Contact forces on a line: energy bounds for AAB, AAC and AABC with masses 4 : 2 : 1

Particles on a continuous line, at zero total momentum, have H = Σpᵢ²/2mᵢ − Σgᵢⱼ δ(xᵢ − xⱼ), with ħ = 1, masses m_A = 4, m_B = 2 and m_C = 1, and couplings g_AA = 0, g_AB = 1, g_AC = 3 and g_BC = −1. Like particles are bosons. Bound the bottom E of the spectrum of AAB, AAC and AABC, and test its stability.

Bounds given as decimals are rounded outwards (lower ones down, upper ones up), and decimal values of ε down. Percentages come from the printed numbers.

Pairs. If the kinetic energy is shared out as Σaᵢⱼpᵢⱼ², with pᵢⱼ conjugate to xᵢ − xⱼ, each attractive pair contributes at least −g²/4a. With μ the reduced mass, the naive a = 1/[2μ(N − 1)], for N particles, drops the pairs' overall motion, and Hall and Post's a = (mᵢ + mⱼ)/(2μΣm) does not. Their optimized version also mixes spectators' momenta into each pᵢⱼ (particles are numbered alphabetically). Percentages are gaps to the best upper bound, relative to its size.
For AAB, the attractive pairs AB get a = 3/16 and E ≥ 2 × (−4/3) = −8/3 (85%), or a = 9/40 and E ≥ 2 × (−10/9) = −20/9 (54%). With p₁₃ = (p₁ − p₃)/2 − (2/17)p₂, the shares can be a = 0.32707, rounded down, and E ≥ −1.529 (5.9%).
For AAC, the attractive pairs AC get a = 5/16 and E ≥ 2 × (−36/5) = −72/5 (74%), or a = 25/72 and E ≥ 2 × (−162/25) = −324/25 (57%). With p₁₃ = (p₁ − p₃)/2 + (1/1202)p₂, the shares can be a = 0.4994, rounded down, and E ≥ −9.011 (8.8%).
For AABC, the attractive pairs AB and AC get a = (1/8, 5/24) and E ≥ 2 × (−2) + 2 × (−54/5) = −128/5 (176%), or a = (9/44, 25/88) and E ≥ 2 × (−11/9) + 2 × (−198/25) ≥ −18.285 (97%). With p₁₃ = (p₁ − p₃)/2 + (71/325)p₂ + (8/25)p₄ and p₁₄ = (p₁ − p₄)/2 + (5/193)p₂ + (38/193)p₃, the shares can be a = (0.20852, 0.48252), rounded down, and E ≥ −11.724 (26%).

Orderings. Cut space into the orderings of the particles, and split each contact's g into shares y and y′ for the two orderings that meet there. In one ordering, give the particles numbers u that step up by y from left to right. Completing the squares |∂ᵢΨ + 2mᵢuᵢΨ|², with Σmu shifted to 0, absorbs those shares and leaves the energy ε = −2[Σmu² − (Σmu)²/Σm], so E ≥ min ε. One choice is y = g/2. Another is Barta's, 2mᵢuᵢ = −∂ᵢ ln ψ for ψ = exp(−Σκᵢⱼ|xᵢ − xⱼ|) with κ = μg, and then ε is ψ's local energy. Mirror images are counted together.
For AAB, κ = 0 (AA) and 4/3 (AB).
ordering | ε for y = g/2 | 2mu from ψ | its ε
AAB | −4/5 | −4/3, −4/3, 8/3 | −20/9
ABA | −4 | −4/3, 0, 4/3 | −4/9
Halving is limited by ABA, where u = (0, 1/2, 1) and E ≥ −2[9/2 − 5²/10] = −4 (177%). Barta's choice is limited by AAB, and gives E ≥ −20/9 (54%).
For AAC, κ = 0 (AA) and 12/5 (AC).
ordering | ε for y = g/2 | 2mu from ψ | its ε
AAC | −4 | −12/5, −12/5, 24/5 | −324/25
ACA | −36 | −12/5, 0, 12/5 | −36/25
Halving is limited by ACA, where u = (0, 3/2, 3) and E ≥ −2[153/4 − (27/2)²/9] = −36 (335%). Barta's choice is limited by AAC, and gives E ≥ −324/25 (57%).
For AABC, κ = 0 (AA), 4/3 (AB), 12/5 (AC) and −2/3 (BC).
ordering | ε for y = g/2 | 2mu from ψ | its ε
AABC | −9/11 | −56/15, −56/15, 10/3, 62/15 | −14.805
AACB | −69/11 | −56/15, −56/15, 82/15, 2 | −1457/75
ABAC | −124/11 | −56/15, 2/3, −16/15, 62/15 | −10.538
ABCA | −111/11 | −56/15, 2/3, −2/3, 56/15 | −3.818
ACAB | −540/11 | −56/15, 2/3, 16/15, 2 | −233/75
BAAC | −60/11 | −2, −16/15, −16/15, 62/15 | −737/75
Halving is limited by ACAB, where u = (0, 3/2, 3, 7/2) and E ≥ −2[251/4 − (41/2)²/11] = −540/11 (429%). Barta's choice is limited by AACB, and gives E ≥ −1457/75 (109%).

Best shares. Maximizing min ε, with y + y′ ≥ g at each contact, is a convex problem, whose solution is rounded here. The last column compares its multipliers with the orderings' probabilities in the best one-term trial state, each rounded so that they add up to 1. For AAB:
ordering | y | ε | probability
AAB | 0, 0.69 | −1.524 | 0.691 / 0.586
ABA | 0.31, 0.31 | −1.538 | 0.309 / 0.414
So E ≥ −1.538, and with six decimals in y, E ≥ −1.528 (5.8%, 0.05 s).
For AAC:
ordering | y | ε | probability
AAC | 0, 2.25 | −9.000 | 0.750 / 0.632
ACA | 0.75, 0.75 | −9.000 | 0.250 / 0.368
So E ≥ −9.000 (8.7%, <0.01 s).
For AABC:
ordering | y | ε | probability
AABC | 0, 1.17, 0.81 | −9.924 | 0.070 / 0.081
AACB | 0, 2.33, −1.81 | −9.875 | 0.262 / 0.162
ABAC | 0.72, −0.17, 1.91 | −9.832 | 0.115 / 0.123
ABCA | 0.96, −0.5, 1.09 | −9.945 | 0.072 / 0.107
ACAB | 0.75, 0.67, 0.04 | −9.888 | 0.183 / 0.245
BAAC | 0.28, 0, 2.25 | −9.920 | 0.298 / 0.282
So E ≥ −9.945, and with six decimals in y, E ≥ −9.894 (6.5%, 0.03 s).

Upper bounds. The state exp(−Σ c × gap between neighbours) is continuous if each rate c depends only on the two groups that the gap separates, and an ordering then has weight Π1/c, as does its mirror image.
For AAB, ψ has c = 4/3 (A|AB) and 8/3 (B|AA), and the weighted mean of its ε gives E ≤ −4/3. Rates (1.7, 2.4) give −1.423, and a sum of six such terms gives −1.444 (0.6 s).
For AAC, ψ has c = 12/5 (A|AC) and 24/5 (C|AA), and the weighted mean of its ε gives E ≤ −36/5. Rates (3.7, 4.3) give −8.102, and a sum of six such terms gives −8.279 (0.3 s).
For AABC, ψ has c = 56/15 (A|ABC), 2 (B|AAC), 62/15 (C|AAB), 112/15 (AA|BC) and 46/15 (AB|AC), and the weighted mean of its unrounded ε gives E ≤ −8.506. Rates (4.6, 2, 4, 6.5, 4.3) give −9.086, and a sum of six such terms gives −9.288 (2.2 s).

Result. The same method bounds the fragments, whose energies are the break-up thresholds. For AAB, −1.528 ≤ E ≤ −1.444. The thresholds obey E(AB) ≥ −2/3 and E(AA) ≥ 0, so AAB is stable by at least 0.77. For AAC, −9.000 ≤ E ≤ −8.279. The thresholds obey E(AC) ≥ −18/5 and E(AA) ≥ 0, so AAC is stable by at least 4.6. For AABC, −9.894 ≤ E ≤ −9.288. The thresholds obey E(AAC) ≥ −9.000, E(AC) + E(AB) ≥ −4.267, E(ABC) ≥ −3.738 and E(AAB) ≥ −1.528, and the rest are no lower than the last, so AABC is stable by at least 0.28.